Bounds from the relative motion of a pair: 5 electrons (4 up, 1 down) in a 2D trap at coupling 6

In the 2D continuum and in oscillator units, 5 electrons (4 up, 1 down) have H = Σ (pᵢ² + rᵢ²)/2 + Σ 6/rᵢⱼ, with ten pairs. Bound the lowest energy E.

Final and intermediate bounds are rounded outwards (lower ones down, upper ones up), with their coefficients rounded in the safe direction. Gaps come from the printed bounds.

1. Hall and Post's identity. Σ pᵢ² = ((Σ pᵢ)² + Σ (pᵢ − pⱼ)²)/5, and the same holds for positions. So H is the centre of mass, at 1, plus 2/5 of a sum over pairs of h = −∇² + r²/4 + 15/r. Total spin at least 3/2 makes at least 3·5·3/8 + 15/8 = 15/2 of the 10 pairs triplets on average, and those are odd in r. Odd levels lie higher, so that least number is the worst case.

2. The pair. If φu > 0 and Q = r(h − ε)(φu)/φ ≥ 0, then h ≥ ε at that angular momentum, by Barta's inequality. The polynomial u is the series solution of Q = 0, cut off and rounded down.
Even pairs are lowest at ℓ = 0.
ε = 7.5, φ = exp(−0.075r²): Q = −ru″ − (1 − 0.3r²)u′ + (15 − 7.2r + 0.2275r³)u.
Then u = 1 + 15r gives Q ≥ 217.8r − 103.5r² + 0.2275r³ + 3.412r⁴ ≥ r(r − 3.16)²(21.79 + 3.412r), term by term.
ε = 7.7, φ = exp(−0.13r²): Q = −ru″ − (1 − 0.52r²)u′ + (15 − 7.18r + 0.1824r³)u.
Then u = 1 + 15r + 54.4r² gives Q ≥ 0.22r + 716.1r² − 333.9r³ + 2.736r⁴ + 9.922r⁵ ≥ r²(r − 3.259)²(67.407 + 9.922r), term by term.
ε = 7.97, φ = exp(−0.2r²): Q = −ru″ − (1 − 0.8r²)u′ + (15 − 7.17r + 0.09r³)u.
Then u = 1 + 15r + 54.4r² + 80.0r³ + 56.0r⁴ gives Q ≥ 0.23r + 0.45r² + 1.082r³ + 459.7r⁴ − 217.5r⁵ + 7.2r⁶ + 5.04r⁷ ≥ r⁴(r − 3.35)²(40.96 + 5.04r), term by term.
Odd pairs are lowest at ℓ = 1.
ε = 7.8, φ = r·exp(−0.13r²): Q = −ru″ − (3 − 0.52r²)u′ + (15 − 6.76r + 0.1824r³)u.
Then u = 1 + 5r gives Q ≥ 68.24r − 31.2r² + 0.1824r³ + 0.912r⁴ ≥ r(r − 3.311)²(6.2216 + 0.912r), term by term.
ε = 8.04, φ = r·exp(−0.19r²): Q = −ru″ − (3 − 0.76r²)u′ + (15 − 6.52r + 0.1056r³)u.
Then u = 1 + 5r + 8.5r² + 6.5r³ gives Q ≥ 0.48r + 1.2r² + 55.1r³ − 27.1r⁴ + 0.897r⁵ + 0.686r⁶ ≥ r³(r − 3.22)²(5.314 + 0.686r), term by term.
ε = 8.15, φ = r·exp(−0.22r²): Q = −ru″ − (3 − 0.88r²)u′ + (15 − 6.39r + 0.0564r³)u.
Then u = 1 + 5r + 8.57r² + 6.73r³ + 2.55r⁴ gives Q ≥ 0.05r + 0.05r² + 0.1273r³ + 13.29r⁴ − 6.836r⁵ + 0.3795r⁶ + 0.1438r⁷ ≥ r⁴(r − 3.198)²(1.2992 + 0.1438r), term by term.
The first polynomials give E ≥ 1 + 7.5 + 3·7.8 = 31.9, and the last E ≥ 1 + 7.97 + 3·8.15 = 33.42.

3. A trial state. Fill the unit oscillator's orbitals, labelled by right and left circular quanta: (0,0) (1,0) (0,1) (2,0) for spin up; (0,0) for spin down. The pair distribution follows from the form factors ⟨a|e^(ik·r)|b⟩, quoted without e^(−x/2), where x = k²/2. Each mode contributes the Laguerre polynomial Lₙ(y) on the diagonal, and the squared modulus (m!/n!)y^(n−m)[Lₘ^(n−m)(y)]² between m < n quanta, with y = x/2. The squared form factors between different orbitals are x/2 for (0,0)(1,0), (0,0)(0,1); x²/8 for (0,0)(2,0); x²/4 for (1,0)(0,1); x − x²/2 + x³/16 for (1,0)(2,0); x³/16 for (0,1)(2,0).
The diagonal form factors sum to 5 − 2x + x²/8, whose square is 25 − 20x + 21x²/4 − x³/2 + x⁴/64.
Exchange removes the sum of all squared moduli, 4 + 3x²/2 + x⁴/64 (spin up) and 1 (spin down).
Halving the rest, Σ⟨e^(ik·rᵢⱼ)⟩ = (10 − 10x + 15x²/8 − x³/4)e^(−x). By Fourier transformation, xʲe^(−x) adds to ⟨rˢ⟩ the Gaussian's value times (−s/2)(1 − s/2)…(j − 1 − s/2).
In Σ⟨1/rᵢⱼ⟩ the powers of x count as 1, 1/2, 3/4, 15/8 times √(π/2), which gives (10 − 5 + 45/32 − 15/32)·√(π/2) ≤ 7.4416.
No particle can lose a quantum, so the centre of mass is in its ground state, and the relative motion has the oscillator energy 4 + 4 = 8, half of it kinetic.

4. The upper bound. Stretching only the relative coordinates by t gives ⟨H⟩ ≤ 1 + 4/t² + 4t² + 44.650/t. At t = 1.83, E ≤ 39.99.

Result: 33.42 ≤ E ≤ 39.99. Relative to the trial energy's rise above the free level, 39.99 − 9 = 30.99, the gaps are 26.1% (first polynomial) and 21.2% (last polynomial). The pair's numerical solution, which guided each ε, would raise 33.42 to 33.73 (uncertified).

Second case. 5 electrons (4 up, 1 down) have H = Σ (pᵢ² + rᵢ²)/2 + Σ 10/rᵢⱼ, with ten pairs.

1. Hall and Post's identity. Σ pᵢ² = ((Σ pᵢ)² + Σ (pᵢ − pⱼ)²)/5, and the same holds for positions. So H is the centre of mass, at 1, plus 2/5 of a sum over pairs of h = −∇² + r²/4 + 25/r. Total spin at least 3/2 makes at least 3·5·3/8 + 15/8 = 15/2 of the 10 pairs triplets on average, and those are odd in r.

2. The pair.
Even pairs are lowest at ℓ = 0.
ε = 10.2, φ = exp(−0.05r²): Q = −ru″ − (1 − 0.2r²)u′ + (25 − 10r + 0.24r³)u.
Then u = 1 + 25r gives Q ≥ 615r − 245r² + 0.24r³ + 6r⁴ ≥ r(r − 3.7)²(44.6 + 6r), term by term.
ε = 10.6, φ = exp(−0.125r²): Q = −ru″ − (1 − 0.5r²)u′ + (25 − 10.1r + 0.1875r³)u.
Then u = 1 + 25r + 150r² + 390r³ gives Q ≥ 14.9r + 8380r³ − 3350r⁴ + 28.1r⁵ + 73.1r⁶ ≥ r³(r − 3.79)²(582.1 + 73.1r), term by term.
ε = 10.93, φ = exp(−0.205r²): Q = −ru″ − (1 − 0.82r²)u′ + (25 − 10.11r + 0.0819r³)u.
Then u = 1 + 25r + 153r² + 399r³ + 542r⁴ + 419r⁵ + 188r⁶ gives Q ≥ 2.89r + 1.75r² + 7.171r³ + 24.69r⁴ + 17.67r⁵ + 2214r⁶ − 931.4r⁷ + 34.31r⁸ + 15.39r⁹ ≥ r⁶(r − 3.810)²(151.58 + 15.39r), term by term.
Odd pairs are lowest at ℓ = 1.
ε = 10.5, φ = r·exp(−0.07r²): Q = −ru″ − (3 − 0.28r²)u′ + (25 − 9.94r + 0.2304r³)u.
Then u = 1 + 8.3r gives Q ≥ 0.1 + 197r − 80.2r² + 0.230r³ + 1.91r⁴ ≥ r(r − 3.702)²(14.371 + 1.91r), term by term.
ε = 10.7, φ = r·exp(−0.12r²): Q = −ru″ − (3 − 0.48r²)u′ + (25 − 9.74r + 0.1924r³)u.
Then u = 1 + 8.33r + 24.8r² gives Q ≥ 0.01 + 0.11r + 542.8r² − 217.6r³ + 1.602r⁴ + 4.771r⁵ ≥ r²(r − 3.79)²(37.76 + 4.771r), term by term.
ε = 10.93, φ = r·exp(−0.18r²): Q = −ru″ − (3 − 0.72r²)u′ + (25 − 9.49r + 0.1204r³)u.
Then u = 1 + 8.33r + 24.8r² + 36.4r³ + 29.6r⁴ gives Q ≥ 0.01 + 0.36r + 0.9459r² + 0.0804r³ + 474.1r⁴ − 192.7r⁵ + 4.382r⁶ + 3.563r⁷ ≥ r⁴(r − 3.856)²(31.859 + 3.563r), term by term.
The first polynomials give E ≥ 1 + 10.2 + 3·10.5 = 42.7, and the last E ≥ 1 + 10.93 + 3·10.93 = 44.72.

3. A trial state. As in the last case.

4. The upper bound. Stretching only the relative coordinates by t gives ⟨H⟩ ≤ 1 + 4/t² + 4t² + 74.416/t. At t = 2.14, E ≤ 54.97.

Result: 44.72 ≤ E ≤ 54.97. Relative to the trial energy's rise above the free level, 54.97 − 9 = 45.97, the gaps are 26.7% (first polynomial) and 22.3% (last polynomial). The pair's numerical solution would raise 44.72 to 45.39 (uncertified).